Three-index conditions on a few orbitals: the prop-2-eniminium ion (H₂CCHCHNH₂⁺) with its H1–C1–C2–C3 dihedral at 125°, (6e, 6o)

The model geometry is planar Cs, with these bond lengths in Å: C1–C2 1.34; C2–C3 1.42; C3–N 1.29; C1–H1 1.08; C1–H2 1.08; C2–H3 1.08; C3–H4 1.09; N–H5 1.02; N–H6 1.02. Angles: C3–C2–C1 122°, N–C3–C2 124°, H3–C2–C1 121°, H1–C1–C2 121°, H2–C1–C2 122°, H4–C3–C2 118°, H5–N–C3 121°, H6–N–C3 122°. Dihedrals: N–C3–C2–C1 180°, C3–C2–C1–H1 180°, H5–N–C3–C2 0°. From there the two halves turn rigidly about C1–C2, until the dihedral H1–C1–C2–C3 is 125°. H is the Coulomb Hamiltonian of 6 electrons in the 6 natural orbitals of a singlet CASSCF/6-31G solution, with 12 inner orbitals kept full. This finite model is defined by its integrals in double precision, and its lower bounds say nothing about the continuum.

Orbitals (main atomic weights):
1: σ(C1–C2); C1 2p 38%, C2 2p 37%
2: π(C3–N); N 2p 55%, C3 2p 35%
3: π(C1–C2); C2 2p 43%, C1 2p 37%
4: π*(C1–C2); C1 2p 56%, C2 2p 23%
5: π*(C2–C3, C3–N); C3 2p 51%, C2 2p 22%
6: σ*(C1–C2); C1 2p 28%, C2 2p 25%, C2 2s 23%

The determinant Φ with occupations |222000⟩ lies at −171.1680 hartree. E is H's lowest singlet eigenvalue, in millihartree (mEh) from there, and −E will be called the correlation energy. On which orbitals must T1 and T2′ be imposed to mend the DQG lower bound?

Energy bounds are rounded outwards (lower ones down, upper ones up). The gaps and percentages that follow come from the printed numbers.

⟨H⟩ is linear in the one- and two-electron density matrices (the moments), so its minimum under conditions that every state obeys is a lower bound, here certified in interval arithmetic. The minimizing moments are called the optimum. With annihilators a, occupations n = a†a and their total N, ⟨B†B⟩ ≥ 0 for any linear combination B of monomials aa (D), a†a† (Q) or a†a (G). For aaa (T1) or a†aa (T2), the three-electron terms cancel in ⟨B†B + BB†⟩ ≥ 0. T2′ is ⟨B†B + CC†⟩ ≥ 0, where C is of type a†aa and B adds single annihilators to it. The moments are spin-invariant, and obey the sum rules ⟨X(N − 6)⟩ = ⟨XS_z⟩ = 0 for X = 1 or a†a.

Full CI (175 singlet functions) gives a state Ψ with the leading weights |222000⟩ 0.909, |220200⟩ 0.047, |211110⟩ 0.0097, |202020⟩ 0.0089, |121101⟩ 0.0067, |202110⟩ 0.0052 and occupations 1.983, 1.953, 1.878, 0.125, 0.043, 0.017. Ψ proves E ≤ −82.8875 and is numerically exact, so a lower bound's gap to that is its own slack. DQG gives E ≥ −88.34 in 0.2 s, a gap of 5.4525 mEh, or 6.6% of the correlation energy.

Restricted to k orbitals, T1 and T2′ are matrices with one row for each operator, or k(2k² − k + 1) spin-adapted rows. The DQG optimum, with (uncertified) occupations 1.981, 1.949, 1.864, 0.138, 0.049, 0.018, violates them by over 10⁻⁵ on 5 of the 15 pairs, 18 of the 20 triples and 15 of the 15 quadruples of orbitals. An eigenvalue is the least value of a condition's mean square over B with coefficients of norm 1. Each line below adds the conditions on one of the most violated sets to DQG, or on all sets of a size at once, as separate matrices.
orbitals | rows | lowest eigenvalue | E ≥ | DQG gap closed
{2,5} | 14 | −0.0019 | −88.29 | 0.9%
{3,6} | 14 | −0.00088 | −88.33 | 0.2%
{3,4,5} | 48 | −0.0071 | −87.61 | 13%
{2,4,5} | 48 | −0.0044 | −87.70 | 12%
{2,3,5} | 48 | −0.0038 | −88.03 | 5.7%
{2,3,4,5} | 116 | −0.0096 | −85.55 | 51%
{1,3,4,5} | 116 | −0.0076 | −87.48 | 16%
{3,4,5,6} | 116 | −0.0073 | −87.52 | 15%
{1,3,4,6} | 116 | −0.0061 | −87.62 | 13%
all pairs | 210 | – | −88.27 | 1.3%
all triples | 960 | – | −86.81 | 28%
all quadruples | 1740 | – | −84.675 | 67%

Now grow the best of those quadruples, 2 [π(C3–N)], 3 [π(C1–C2)], 4 [π*(C1–C2)] and 5 [π*(C2–C3, C3–N)], by adding each time the orbital that exposes the lowest eigenvalue. The DQG optimum violates T1 on the set. Take B₁ = a₅↑a₃↑a₂↓ and B₂ = a₅↓a₃↑a₂↑ (braces are anticommutators).
rounded mean of | Ψ | DQG
{B₁†, B₁} = n₂↓n₃↑n₅↑ + (1−n₂↓)(1−n₃↑)(1−n₅↑) = 1 − n₂↓ − n₃↑ − n₅↑ + n₂↓n₃↑ + n₂↓n₅↑ + n₃↑n₅↑ | 0.0039 | 0.0006
{B₂†, B₂} = n₂↑n₃↑n₅↓ + (1−n₂↑)(1−n₃↑)(1−n₅↓) | 0.0014 | 0.0005
{B₁†, B₂} = [n₃↑ + (1−n₃↑)]a†₂↓a†₅↑a₅↓a₂↑ = a†₂↓a†₅↑a₅↓a₂↑ | 0.0013 | 0.0024
In the last column the cross term's size exceeds the Cauchy–Schwarz limit √(0.0006×0.0005) = 0.0005. For B = B₁ − B₂, ⟨B†B + BB†⟩ = 0.0006 + 0.0005 − 2×0.0024 = −0.0037, against 0.0027 in Ψ.
The DQG optimum violates T2′ on the set. Take B₁ = a†₅↓a₅↑a₄↑ and B₂ = a†₂↓a₄↑a₂↑.
rounded mean of | Ψ | DQG
{B₁†, B₁} = n₄↑n₅↑(1−n₅↓) + (1−n₄↑)(1−n₅↑)n₅↓ = n₅↓ + n₄↑n₅↑ − n₄↑n₅↓ − n₅↑n₅↓ | 0.0015 | 0.0003
{B₂†, B₂} = n₂↑(1−n₂↓)n₄↑ + (1−n₂↑)n₂↓(1−n₄↑) | 0.0038 | −0.0001
{B₁†, B₂} = −[n₄↑ + (1−n₄↑)]a†₂↓a†₅↑a₅↓a₂↑ = −a†₂↓a†₅↑a₅↓a₂↑ | −0.0013 | −0.0024
The last column's −0.0001 for B₂ is already impossible, and the cross term makes it worse. For B = B₁ + B₂, ⟨B†B + BB†⟩ = 0.0003 − 0.0001 − 2×0.0024 = −0.0046, against 0.0027 in Ψ. With 116 rows on {2,3,4,5} (0.3 s), E ≥ −85.55: 51% of the DQG gap is closed.

Adding orbital 1 or 6 would expose an eigenvalue of −0.0045 or −0.0040, so 1 [σ(C1–C2)] is next. The previous optimum violates T1 on the enlarged set. Take B₁ = a₄↑a₃↑a₁↓, B₂ = a₄↓a₃↑a₁↑, B₃ = a₅↑a₂↑a₁↓ and B₄ = a₅↓a₂↑a₁↑, with {B₁†, B₄} = {B₂†, B₃} = 0.
rounded mean of | Ψ | optimum
{B₁†, B₁} = n₁↓n₃↑n₄↑ + (1−n₁↓)(1−n₃↑)(1−n₄↑) = 1 − n₁↓ − n₃↑ − n₄↑ + n₁↓n₃↑ + n₁↓n₄↑ + n₃↑n₄↑ | 0.00945 | 0.01010
{B₂†, B₂} = n₁↑n₃↑n₄↓ + (1−n₁↑)(1−n₃↑)(1−n₄↓) | 0.00798 | 0.00689
{B₃†, B₃} = n₁↓n₂↑n₅↑ + (1−n₁↓)(1−n₂↑)(1−n₅↑) | 0.00642 | 0.00509
{B₄†, B₄} = n₁↑n₂↑n₅↓ + (1−n₁↑)(1−n₂↑)(1−n₅↓) | 0.00488 | 0.00268
{B₁†, B₂} = [n₃↑ + (1−n₃↑)]a†₁↓a†₄↑a₄↓a₁↑ = a†₁↓a†₄↑a₄↓a₁↑ | 0.00121 | 0.00154
{B₁†, B₃} = [n₁↓ + (1−n₁↓)]a†₃↑a†₄↑a₅↑a₂↑ = a†₃↑a†₄↑a₅↑a₂↑ | 0.00652 | 0.00605
{B₂†, B₄} = [n₁↑ + (1−n₁↑)]a†₃↑a†₄↓a₅↓a₂↑ = a†₃↑a†₄↓a₅↓a₂↑ | 0.00471 | 0.00412
{B₃†, B₄} = [n₂↑ + (1−n₂↑)]a†₁↓a†₅↑a₅↓a₁↑ = a†₁↓a†₅↑a₅↓a₁↑ | 0.00022 | 0.00131
For B = B₁ − B₂ − B₃ + 2B₄, the last column gives ⟨B†B + BB†⟩ = 0.01010 + 0.00689 + 0.00509 + 4×0.00268 − 2×0.00154 − 2×0.00605 − 4×0.00412 − 4×0.00131 = −0.00410, against 0.00819 in Ψ.
The previous optimum violates T2′ on the enlarged set. Take B₁ = a†₄↓a₄↑a₃↑, B₂ = a†₅↓a₅↑a₃↑ and B₃ = a†₁↓a₃↑a₁↑.
rounded mean of | Ψ | optimum
{B₁†, B₁} = n₃↑n₄↑(1−n₄↓) + (1−n₃↑)(1−n₄↑)n₄↓ = n₄↓ + n₃↑n₄↑ − n₃↑n₄↓ − n₄↑n₄↓ | 0.0107 | 0.0108
{B₂†, B₂} = n₃↑n₅↑(1−n₅↓) + (1−n₃↑)(1−n₅↑)n₅↓ | 0.0062 | 0.0057
{B₃†, B₃} = n₁↑(1−n₁↓)n₃↑ + (1−n₁↑)n₁↓(1−n₃↑) | 0.0020 | 0.0012
{B₁†, B₂} = [n₃↑ + (1−n₃↑)]a†₄↑a†₅↓a₅↑a₄↓ = a†₄↑a†₅↓a₅↑a₄↓ | −0.0074 | −0.0073
{B₁†, B₃} = −[n₃↑ + (1−n₃↑)]a†₁↓a†₄↑a₄↓a₁↑ = −a†₁↓a†₄↑a₄↓a₁↑ | −0.0012 | −0.0015
{B₂†, B₃} = −[n₃↑ + (1−n₃↑)]a†₁↓a†₅↑a₅↓a₁↑ = −a†₁↓a†₅↑a₅↓a₁↑ | −0.0002 | −0.0013
For B = B₁ + B₂ + B₃, the last column gives ⟨B†B + BB†⟩ = 0.0108 + 0.0057 + 0.0012 − 2×0.0073 − 2×0.0015 − 2×0.0013 = −0.0025, against 0.0013 in Ψ. With 230 rows on {1,2,3,4,5} (0.4 s), E ≥ −84.796: 65% of the DQG gap is closed.

Orbital 6 [σ*(C1–C2)] comes last. The previous optimum violates T1 on the enlarged set. Take B₁ = a₄↑a₃↓a₁↑ and B₂ = a₆↑a₁↓a₁↑.
rounded mean of | Ψ | optimum
{B₁†, B₁} = n₁↑n₃↓n₄↑ + (1−n₁↑)(1−n₃↓)(1−n₄↑) = 1 − n₁↑ − n₃↓ − n₄↑ + n₁↑n₃↓ + n₁↑n₄↑ + n₃↓n₄↑ | 0.01170 | 0.01037
{B₂†, B₂} = n₁↑n₁↓n₆↑ + (1−n₁↑)(1−n₁↓)(1−n₆↑) | 0.00034 | −0.00005
{B₁†, B₂} = [n₁↑ + (1−n₁↑)]a†₃↓a†₄↑a₆↑a₁↓ = a†₃↓a†₄↑a₆↑a₁↓ | −0.00118 | −0.00219
The last column's −0.00005 for B₂ is already impossible, and the cross term makes it worse. For B = B₁ + 3B₂, ⟨B†B + BB†⟩ = 0.01037 − 9×0.00005 − 6×0.00219 = −0.00322, against 0.00768 in Ψ.
The previous optimum violates T2′ on the enlarged set. Take B₁ = a†₆↓a₆↑a₄↑ and B₂ = a†₃↓a₆↑a₁↑.
rounded mean of | Ψ | optimum
{B₁†, B₁} = n₄↑n₆↑(1−n₆↓) + (1−n₄↑)(1−n₆↑)n₆↓ = n₆↓ + n₄↑n₆↑ − n₄↑n₆↓ − n₆↑n₆↓ | 0.0022 | 0.0025
{B₂†, B₂} = n₁↑(1−n₃↓)n₆↑ + (1−n₁↑)n₃↓(1−n₆↑) | 0.0004 | 0.0001
{B₁†, B₂} = [n₆↑ + (1−n₆↑)]a†₃↓a†₄↑a₆↓a₁↑ = a†₃↓a†₄↑a₆↓a₁↑ | 0.0006 | 0.0017
In the last column the cross term's size exceeds the Cauchy–Schwarz limit √(0.0025×0.0001) = 0.0005. For B = B₁ − 2B₂, ⟨B†B + BB†⟩ = 0.0025 + 4×0.0001 − 4×0.0017 = −0.0039, against 0.0014 in Ψ. With 402 rows on {1,2,3,4,5,6} (1.3 s), E ≥ −82.9651: 99% of the DQG gap is closed, and 0.0776 mEh (0.094% of the correlation energy) is left.

Leaving one orbital out loses part of the full gain, from DQG to T1 and T2′ on all orbitals:
orbital | occupation in Ψ | E ≥ | share of the full gain lost
1 [σ(C1–C2)] | 1.983 | −84.95 | 37%
2 [π(C3–N)] | 1.953 | −85.38 | 45%
3 [π(C1–C2)] | 1.878 | −86.58 | 67%
4 [π*(C1–C2)] | 0.125 | −86.69 | 69%
5 [π*(C2–C3, C3–N)] | 0.043 | −86.10 | 58%
6 [σ*(C1–C2)] | 0.017 | −84.796 | 34%

So 4 of the 6 orbitals, with 29% of the rows, bring 52% of what all 6 gain.